Stretching zero-point energy of diazomethane

Consider the 4 bonds of diazomethane (SMILES C=[N+]=[N-]), leaving out all other motion: 1 is N–N (1.140 Å, a = 2.45 Å⁻¹); 2 is C–N (1.295 Å, a = 2.18 Å⁻¹); 3 and 4 are C–H (1.089 Å, a = 1.9 Å⁻¹). With Δrᵢ a bond's extension and aᵢ its Morse parameter, let xᵢ = aᵢΔrᵢ ∈ ℝ, pᵢ = −i∂/∂xᵢ and yᵢ = 1 − exp(−xᵢ). Wilson's kinetic matrix and B3LYP/def2-SVP force constants, rounded and without couplings under 0.4%, give symmetric matrices g and f. In cm⁻¹, H = p·gp + y·fy, with

p·gp = 14.5p₁² + 12.4p₂² + 65.5(p₃² + p₄²) − 13p₁p₂ − 5.5(p₂p₃ + p₂p₄) − 5.6p₃p₄,
y·fy = 79800y₁² + 50900y₂² + 40500(y₃² + y₄²) + 10000y₁y₂ − 1300(y₁y₃ + y₁y₄) + 2000(y₂y₃ + y₂y₄).

Bound its lowest eigenvalue E. All claims are about this model, not about experiment.

Bounds, including any figure marked "at least", are rounded outwards (lower ones down, upper ones up); within lower bounds, ε and d·η/2 are rounded up, and the bonds' energies down, while the full N is shrunk slightly. The percentages below come from the printed numbers.

Uncoupled, each bond would be a Morse oscillator with energy √(gᵢᵢfᵢᵢ) − gᵢᵢ/4, in all 1072.061 + 791.356 + 2·1612.351 = 5088.119. Since |2gᵢⱼpᵢpⱼ| ≤ ε(gᵢᵢpᵢ² + gⱼⱼpⱼ²) for ε = |gᵢⱼ|/√(gᵢᵢgⱼⱼ), and likewise for f, paying for the cross terms leaves the shares (0.515, 0.321, 0.86, 0.86) of the gᵢᵢ and (0.897, 0.875, 0.965, 0.965) of the fᵢᵢ. So E ≥ 729.24 + 420.04 + 2·1469.66 = 4088.6, and with one quantum in bond 2 the next level is at least 4922.73.

Completing a square with any vector field F(x) gives p·gp ≥ div F − F·g⁻¹F. Take F = N(y − η) for a matrix N with diagonal d, so that div F = Σdᵢ(1 − yᵢ), and put η = f⁻¹d/2. What remains is a quadratic form, and

E ≥ tr N − d·η/2 whenever f − Nᵀg⁻¹N ⪰ 0.

For N = diag(778.8, 485.9, 1518.6, 1518.6) that matrix has the pivots 24800, 18200, 3370, 10.0, and E ≥ 4301.9 − 31.26. The choice N = √(gf) makes the matrix vanish. Its trace is half the sum of the harmonic frequencies 1292.8, 2273.5, 3188.4, 3326.3, which before their rounding is at least 5040.57. It has d = (1042.73, 743.89, 1626.98, 1626.98) and η = (0.00649, 0.00588, 0.0200, 0.0200), whose unrounded values give d·η/2 ≤ 38.19. A rounded version that passes the test exactly is N = [1042.72, −144.92, −8.33, −8.33; −254.74, 743.88, −41.49, −41.49; −24.04, −34.59, 1626.97, −36.2; −24.04, −34.59, −36.2, 1626.97], which gives 5002.35.

From above, take the product of exp(−bᵢ(1 − mᵢ)xᵢ + bᵢyᵢ), with b = (74.19, 64.07, 24.87, 24.87) and means ⟨y⟩ = m = (0.00667, 0.00636, 0.0201, 0.0201). Its energy is 2525.24 (kinetic) + 2524.65 (variances) + 38.92 (m·fm). Ritz's method multiplies it by polynomials in y. Each distance below is to the best opposite bound, 5002.38 or 5002.66, relative to the anharmonic correction 38.19.

method | bound | distance | time
N diagonal | ≥ 4270.64 | 1920% | 30 ms
N on bonds that meet (12 entries) | ≥ 4986.0 | 44% | 20 ms
N full (16 entries) | ≥ 5002.38 | 0.73% | 6 ms
degree 0 (1 function) | ≤ 5088.9 | 227% | 30 ms
degree 2 (15 functions) | ≤ 5007.4 | 13% | 30 ms
degree 4 (70 functions) | ≤ 5002.96 | 1.5% | 30 ms
degree 6 (210 functions) | ≤ 5002.68 | 0.79% | 50 ms
degree 8 (495 functions) | ≤ 5002.66 | 0.73% | 40 ms

Temple's inequality cannot start, since 4922.73 is 79.9 below the trial energy. So 5002.38 ≤ E ≤ 5002.66 for diazomethane, and the uncoupled value is too high by at least 85.

Forcing some entries of N to zero, and maximizing its trace again, shows what the 4 kinds of pair with the largest |NᵢⱼNⱼᵢ| are worth; the loss is the fall in the lower bound. Couplings are relative to the geometric mean of the diagonal, and the correlation of the y's is the Ritz state's.

pairs | bonds | in g | in f | correlation | loss
(1,2) | N–N, C–N | −0.485 | 0.078 | −0.292 | 390
(2,3) (2,4) | C–N, C–H | −0.096 | 0.022 | −0.059 | 87
(3,4) | C–H, C–H | −0.043 | 0 | −0.021 | 70
(1,3) (1,4) | N–N, C–H | 0 | −0.011 | 0.005 | 16

For other masses, recalculate the full N, and the Ritz value at degree 8 with b and m adapted to the new g. A deuteron on bond 3 makes g₃₃ = 35.33 and 4574.55 ≤ E ≤ 4574.83.

Gaps and ratios use the printed bounds unless stated. Intermediate decimals and uncertified values are each rounded from full precision. The final lower bound is that of the full N, kept to eight decimals. The rounded N that is printed proves less.